Anticommuting sets for the Majorana–Hubbard model on a triangle with three tails

The γᵢ are Hermitian, with γᵢγⱼ + γⱼγᵢ = 2δᵢⱼ, and act on 8 states, of both fermion parities. A string is a Hermitian product such as iγ₁γ₂, and squares to 1. Enclose the lowest eigenvalue E₀ of
  (a) H = 2iγ₁γ₂ + 2iγ₁γ₃ + iγ₁γ₄ + 2iγ₂γ₃ + iγ₂γ₅ + iγ₃γ₆ + 3γ₁γ₂γ₃γ₄ + 3γ₁γ₂γ₃γ₅ + 3γ₁γ₂γ₃γ₆
  (b) H = −iγ₁γ₂ − iγ₁γ₃ − iγ₁γ₄ + 3iγ₂γ₃ + 3iγ₂γ₅ + 3iγ₃γ₆ + 2γ₁γ₂γ₃γ₆ + γ₁γ₃γ₄γ₆

Bounds are rounded outwards (lower ones down, upper ones up). Percentages come from the rounded numbers as printed.

(a) Giving each term its own lowest eigenvalue, E₀ ≥ −18. These terms anticommute:
  iγ₁γ₂ with iγ₁γ₃, iγ₁γ₄, iγ₂γ₃, iγ₂γ₅
  iγ₁γ₃ with iγ₁γ₄, iγ₂γ₃, iγ₃γ₆
  iγ₁γ₄ with γ₁γ₂γ₃γ₅, γ₁γ₂γ₃γ₆
  iγ₂γ₃ with iγ₂γ₅, iγ₃γ₆
  iγ₂γ₅ with γ₁γ₂γ₃γ₄, γ₁γ₂γ₃γ₆
  iγ₃γ₆ with γ₁γ₂γ₃γ₄, γ₁γ₂γ₃γ₅
  γ₁γ₂γ₃γ₄ with γ₁γ₂γ₃γ₅, γ₁γ₂γ₃γ₆
  γ₁γ₂γ₃γ₅ with γ₁γ₂γ₃γ₆
A sum Σ aP of mutually anticommuting strings squares to Σ a², so it is at least −√(Σ a²). Splitting the terms into such groups,
  2iγ₁γ₂ + 2iγ₁γ₃ + iγ₁γ₄ ≥ −√(4 + 4 + 1) = −3
  2iγ₂γ₃ + iγ₂γ₅ ≥ −√(4 + 1) = −√5
  3γ₁γ₂γ₃γ₄ + 3γ₁γ₂γ₃γ₅ + 3γ₁γ₂γ₃γ₆ ≥ −√(9 + 9 + 9) = −3√3
  iγ₃γ₆ ≥ −1
and E₀ ≥ −4 − 3√3 − √5 ≥ −11.4323.

Putting a = ⟨P⟩ gives Σ⟨P⟩² ≤ 1 on any such set. These inequalities can be added with weights, even where the sets overlap. The weighted sets
  2 × {iγ₁γ₂, iγ₁γ₃, iγ₂γ₃}
  1 × {iγ₃γ₆, γ₁γ₂γ₃γ₄, γ₁γ₂γ₃γ₅}
  1 × {iγ₁γ₄, γ₁γ₂γ₃γ₅, γ₁γ₂γ₃γ₆}
  1 × {γ₁γ₂γ₃γ₄, γ₁γ₂γ₃γ₅, γ₁γ₂γ₃γ₆}
  1 × {iγ₂γ₅, γ₁γ₂γ₃γ₄, γ₁γ₂γ₃γ₆}
add up to 2⟨iγ₁γ₂⟩² + 2⟨iγ₁γ₃⟩² + ⟨iγ₁γ₄⟩² + 2⟨iγ₂γ₃⟩² + ⟨iγ₂γ₅⟩² + ⟨iγ₃γ₆⟩² + 3⟨γ₁γ₂γ₃γ₄⟩² + 3⟨γ₁γ₂γ₃γ₅⟩² + 3⟨γ₁γ₂γ₃γ₆⟩² ≤ 6. By Cauchy–Schwarz, with each squared coupling divided by its coefficient in that sum,
  ⟨H⟩² ≤ 6·(4/2 + 4/2 + 1 + 4/2 + 1 + 1 + 9/3 + 9/3 + 9/3) = 108,
so E₀ ≥ −6√3 ≥ −10.3924.

For an upper bound, start from the uniform mixture with iγ₂γ₃ = iγ₁γ₄ = −1. With c = cos θ and s = sin θ, U = exp(iθG/2) has U†PU = cP + i·sPG if P anticommutes with G. Apply U in turn for
  G = γ₂γ₃γ₄γ₅, c₁ = 4/5, s₁ = 3/5
  G = γ₂γ₃γ₄γ₆, c₂ = 4/5, s₂ = 3/5
  G = iγ₁γ₃, c₃ = 21/29, s₃ = 20/29
  G = iγ₁γ₂, c₄ = 15/17, s₄ = −8/17
Only products of the fixed strings have nonzero means in the starting state, so ⟨iγ₁γ₂⟩ = −s₃ = −20/29, ⟨iγ₁γ₃⟩ = c₃s₄ = −168/493, ⟨iγ₁γ₄⟩ = −c₁c₂c₃c₄ = −1008/2465, ⟨iγ₂γ₃⟩ = −c₃c₄ = −315/493, ⟨iγ₂γ₅⟩ = −s₁c₃s₄ = 504/2465, ⟨iγ₃γ₆⟩ = −c₁s₂s₃ = −48/145, ⟨γ₁γ₂γ₃γ₄⟩ = −c₁c₂ = −16/25, ⟨γ₁γ₂γ₃γ₅⟩ = −s₁ = −3/5, ⟨γ₁γ₂γ₃γ₆⟩ = −c₁s₂ = −12/25. This gives ⟨H⟩ = 2·(−20/29) + 2·(−168/493) − 1008/2465 + 2·(−315/493) + 504/2465 − 48/145 + 3·(−16/25) + 3·(−3/5) + 3·(−12/25) ≤ −9.0342.

Hence −10.3924 ≤ E₀ ≤ −9.0342, a gap of 15% of the trial energy's depth below the spectrum's mean (at 0). Numerically (uncertified) E₀ ≈ −9.3331, so the lower bound has 78% of the slack. In the numerical ground state the sets have Σ⟨P⟩² ≈ 0.96, 0.83, 0.83, 0.96, 0.78. Equality in the bound would need, among other things, ⟨iγ₂γ₅⟩ ≈ −0.58, ⟨iγ₁γ₃⟩ ≈ −0.58 and ⟨γ₁γ₂γ₃γ₅⟩ ≈ −0.58, where that state has −0.01, −0.34 and −0.42.

(b) Term by term, E₀ ≥ −15. These terms anticommute:
  iγ₁γ₂ with iγ₁γ₃, iγ₁γ₄, iγ₂γ₃, iγ₂γ₅, γ₁γ₃γ₄γ₆
  iγ₁γ₃ with iγ₁γ₄, iγ₂γ₃, iγ₃γ₆
  iγ₁γ₄ with γ₁γ₂γ₃γ₆
  iγ₂γ₃ with iγ₂γ₅, iγ₃γ₆, γ₁γ₃γ₄γ₆
  iγ₂γ₅ with γ₁γ₂γ₃γ₆
  γ₁γ₂γ₃γ₆ with γ₁γ₃γ₄γ₆
Grouping the terms,
  −iγ₁γ₂ − iγ₁γ₄ ≥ −√(1 + 1) = −√2
  −iγ₁γ₃ + 3iγ₂γ₃ + 3iγ₃γ₆ ≥ −√(1 + 9 + 9) = −√19
  3iγ₂γ₅ + 2γ₁γ₂γ₃γ₆ ≥ −√(9 + 4) = −√13
  γ₁γ₃γ₄γ₆ ≥ −1
and E₀ ≥ −1 − √2 − √13 − √19 ≥ −10.3787.

The weighted sets
  2 × {iγ₁γ₂, iγ₂γ₃, iγ₂γ₅}
  3 × {iγ₁γ₃, iγ₂γ₃, iγ₃γ₆}
  1 × {iγ₁γ₄, γ₁γ₂γ₃γ₆}
  1 × {iγ₂γ₅, γ₁γ₂γ₃γ₆}
  1 × {γ₁γ₂γ₃γ₆, γ₁γ₃γ₄γ₆}
add up to 2⟨iγ₁γ₂⟩² + 3⟨iγ₁γ₃⟩² + ⟨iγ₁γ₄⟩² + 5⟨iγ₂γ₃⟩² + 3⟨iγ₂γ₅⟩² + 3⟨iγ₃γ₆⟩² + 3⟨γ₁γ₂γ₃γ₆⟩² + ⟨γ₁γ₃γ₄γ₆⟩² ≤ 8. By Cauchy–Schwarz,
  ⟨H⟩² ≤ 8·(1/2 + 1/3 + 1 + 9/5 + 9/3 + 9/3 + 4/3 + 1) = 1436/15,
so E₀ ≥ −9.7844.

For an upper bound, start from the state with iγ₁γ₄ = 1, iγ₂γ₅ = iγ₃γ₆ = −1. Apply U in turn for
  G = iγ₂γ₆, c₁ = 12/13, s₁ = 5/13
  G = iγ₁γ₅, c₂ = 40/41, s₂ = 9/41
  G = iγ₁γ₆, c₃ = 24/25, s₃ = −7/25
Then ⟨iγ₁γ₂⟩ = −c₁s₂c₃ = −2592/13325, ⟨iγ₁γ₃⟩ = −c₁s₃ = 84/325, ⟨iγ₁γ₄⟩ = c₂c₃ = 192/205, ⟨iγ₂γ₃⟩ = −s₁ = −5/13, ⟨iγ₂γ₅⟩ = ⟨γ₁γ₃γ₄γ₆⟩ = −c₁c₂ = −480/533, ⟨iγ₃γ₆⟩ = −c₁c₃ = −288/325, ⟨γ₁γ₂γ₃γ₆⟩ = −s₂ = −9/41. This gives ⟨H⟩ = 2592/13325 − 84/325 − 192/205 + 3·(−5/13) + 3·(−480/533) + 3·(−288/325) + 2·(−9/41) − 480/533 ≤ −8.8541.

Hence −9.7844 ≤ E₀ ≤ −8.8541, a gap of 11% of the trial energy's depth below the spectrum's mean (at 0). Numerically E₀ ≈ −8.9266, so the lower bound has 92% of the slack. In the ground state the sets have Σ⟨P⟩² ≈ 0.99, 0.97, 0.92, 0.85, 0.85. Equality in the bound would need, among other things, ⟨iγ₁γ₂⟩ ≈ 0.41, ⟨γ₁γ₂γ₃γ₆⟩ ≈ −0.55 and ⟨iγ₂γ₃⟩ ≈ −0.49, where that state has −0.18, −0.29 and −0.44.